Pair creation of bosons on the complete bipartite graph of 2 + 3 sites

The a are boson annihilation operators. Enclose the lowest eigenvalue E₀ of
  (a) H = 4a₁†a₁ + 4a₂†a₂ + 4a₃†a₃ + 4a₄†a₄ + 4a₅†a₅ + (a₁a₃ + a₁a₄ + a₁a₅ + a₂a₃ + a₂a₄ + a₂a₅ + h.c.)
  (b) H = 7a₁†a₁ + 7a₂†a₂ + 7a₃†a₃ + 7a₄†a₄ + 7a₅†a₅ + (2a₁a₃ + 2a₁a₄ + 2a₁a₅ + 2a₂a₃ + 2a₂a₄ + 2a₂a₅ + h.c.)
  (c) H = 6a₁†a₁ + 6a₂†a₂ + 6a₃†a₃ + 6a₄†a₄ + 6a₅†a₅ + (a₁a₃ + a₁a₄ + a₁a₅ + a₂a₃ + a₂a₄ + a₂a₅ + h.c.)

Bounds are rounded outwards (lower ones down, upper ones up). Percentages come from the rounded numbers as printed.

(a) Write |A|² for A†A, and share each pair term between the squares of its two sites:
  |6a₁ + a₃† + a₄† + a₅†|² = 3 + 36a₁†a₁ + a₃†a₃ + a₄†a₄ + a₅†a₅ + (6a₁a₃ + 6a₁a₄ + 6a₁a₅ + a₄†a₃ + a₅†a₃ + a₅†a₄ + h.c.)
  |6a₂ + a₃† + a₄† + a₅†|² = 3 + 36a₂†a₂ + a₃†a₃ + a₄†a₄ + a₅†a₅ + (6a₂a₃ + 6a₂a₄ + 6a₂a₅ + a₄†a₃ + a₅†a₃ + a₅†a₄ + h.c.)
  |a₁† + a₂† + 6a₃|² = 2 + a₁†a₁ + a₂†a₂ + 36a₃†a₃ + (a₂†a₁ + 6a₁a₃ + 6a₂a₃ + h.c.)
  |a₁† + a₂† + 6a₄|² = 2 + a₁†a₁ + a₂†a₂ + 36a₄†a₄ + (a₂†a₁ + 6a₁a₄ + 6a₂a₄ + h.c.)
  |a₁† + a₂† + 6a₅|² = 2 + a₁†a₁ + a₂†a₂ + 36a₅†a₅ + (a₂†a₁ + 6a₁a₅ + 6a₂a₅ + h.c.)
Subtracting these from H with weights 1/12, 1/12, 1/12, 1/12, 1/12 leaves R, where
  12R = −12 + 9a₁†a₁ + 9a₂†a₂ + 10a₃†a₃ + 10a₄†a₄ + 10a₅†a₅ − (3a₂†a₁ + 2a₄†a₃ + 2a₅†a₃ + 2a₅†a₄ + h.c.).
Its quadratic part is diagonally dominant, hence nonnegative, so E₀ ≥ −1.

For an upper bound, take (9 − a₁†a₃† − a₁†a₄† − a₁†a₅† − a₂†a₃† − a₂†a₄† − a₂†a₅†)|0⟩. With amplitudes v₀ and vᵢⱼ, pair couplings g and frequencies ω, the energy is 2v₀Σ gᵢⱼvᵢⱼ + Σ (ωᵢ + ωⱼ)vᵢⱼ² over the squared norm. So ⟨H⟩ = [18·(−6) + 8 + 8 + 8 + 8 + 8 + 8]/87 = −20/29 ≤ −0.6896.

Hence −1 ≤ E₀ ≤ −0.6896, a gap of 45% of the trial energy's depth below the vacuum (at 0). Numerically (uncertified) E₀ ≈ −0.8377, so the lower bound has 52% of the slack.

(b) Take
  |6a₁ + a₃† + a₄† + a₅†|² = 3 + 36a₁†a₁ + a₃†a₃ + a₄†a₄ + a₅†a₅ + (6a₁a₃ + 6a₁a₄ + 6a₁a₅ + a₄†a₃ + a₅†a₃ + a₅†a₄ + h.c.)
  |6a₂ + a₃† + a₄† + a₅†|² = 3 + 36a₂†a₂ + a₃†a₃ + a₄†a₄ + a₅†a₅ + (6a₂a₃ + 6a₂a₄ + 6a₂a₅ + a₄†a₃ + a₅†a₃ + a₅†a₄ + h.c.)
  |a₁† + a₂† + 6a₃|² = 2 + a₁†a₁ + a₂†a₂ + 36a₃†a₃ + (a₂†a₁ + 6a₁a₃ + 6a₂a₃ + h.c.)
  |a₁† + a₂† + 6a₄|² = 2 + a₁†a₁ + a₂†a₂ + 36a₄†a₄ + (a₂†a₁ + 6a₁a₄ + 6a₂a₄ + h.c.)
  |a₁† + a₂† + 6a₅|² = 2 + a₁†a₁ + a₂†a₂ + 36a₅†a₅ + (a₂†a₁ + 6a₁a₅ + 6a₂a₅ + h.c.)
Subtracting these from H with weights 1/6, 1/6, 1/6, 1/6, 1/6 leaves R, where
  6R = −12 + 3a₁†a₁ + 3a₂†a₂ + 4a₃†a₃ + 4a₄†a₄ + 4a₅†a₅ − (3a₂†a₁ + 2a₄†a₃ + 2a₅†a₃ + 2a₅†a₄ + h.c.).
Its quadratic part is diagonally dominant, hence nonnegative, so E₀ ≥ −2.

For an upper bound, take (8 − a₁†a₃† − a₁†a₄† − a₁†a₅† − a₂†a₃† − a₂†a₄† − a₂†a₅†)|0⟩. So ⟨H⟩ = [16·(−12) + 14 + 14 + 14 + 14 + 14 + 14]/70 = −54/35 ≤ −1.5428.

Hence −2 ≤ E₀ ≤ −1.5428, a gap of 30% of the trial energy's depth below the vacuum (at 0). Numerically E₀ ≈ −2.0000, so the upper bound has all of the slack.

(c) Take
  |10a₁ + a₃† + a₄† + a₅†|² = 3 + 100a₁†a₁ + a₃†a₃ + a₄†a₄ + a₅†a₅ + (10a₁a₃ + 10a₁a₄ + 10a₁a₅ + a₄†a₃ + a₅†a₃ + a₅†a₄ + h.c.)
  |10a₂ + a₃† + a₄† + a₅†|² = 3 + 100a₂†a₂ + a₃†a₃ + a₄†a₄ + a₅†a₅ + (10a₂a₃ + 10a₂a₄ + 10a₂a₅ + a₄†a₃ + a₅†a₃ + a₅†a₄ + h.c.)
  |a₁† + a₂† + 10a₃|² = 2 + a₁†a₁ + a₂†a₂ + 100a₃†a₃ + (a₂†a₁ + 10a₁a₃ + 10a₂a₃ + h.c.)
  |a₁† + a₂† + 10a₄|² = 2 + a₁†a₁ + a₂†a₂ + 100a₄†a₄ + (a₂†a₁ + 10a₁a₄ + 10a₂a₄ + h.c.)
  |a₁† + a₂† + 10a₅|² = 2 + a₁†a₁ + a₂†a₂ + 100a₅†a₅ + (a₂†a₁ + 10a₁a₅ + 10a₂a₅ + h.c.)
Subtracting these from H with weights 1/20, 1/20, 1/20, 1/20, 1/20 leaves R, where
  20R = −12 + 17a₁†a₁ + 17a₂†a₂ + 18a₃†a₃ + 18a₄†a₄ + 18a₅†a₅ − (3a₂†a₁ + 2a₄†a₃ + 2a₅†a₃ + 2a₅†a₄ + h.c.).
Its quadratic part is diagonally dominant, hence nonnegative, so E₀ ≥ −3/5 = −0.6.

For an upper bound, take (12 − a₁†a₃† − a₁†a₄† − a₁†a₅† − a₂†a₃† − a₂†a₄† − a₂†a₅†)|0⟩. So ⟨H⟩ = [24·(−6) + 12 + 12 + 12 + 12 + 12 + 12]/150 = −0.48.

Hence −0.6 ≤ E₀ ≤ −0.48, a gap of 25% of the trial energy's depth below the vacuum (at 0). Numerically E₀ ≈ −0.5228, so the lower bound has 64% of the slack.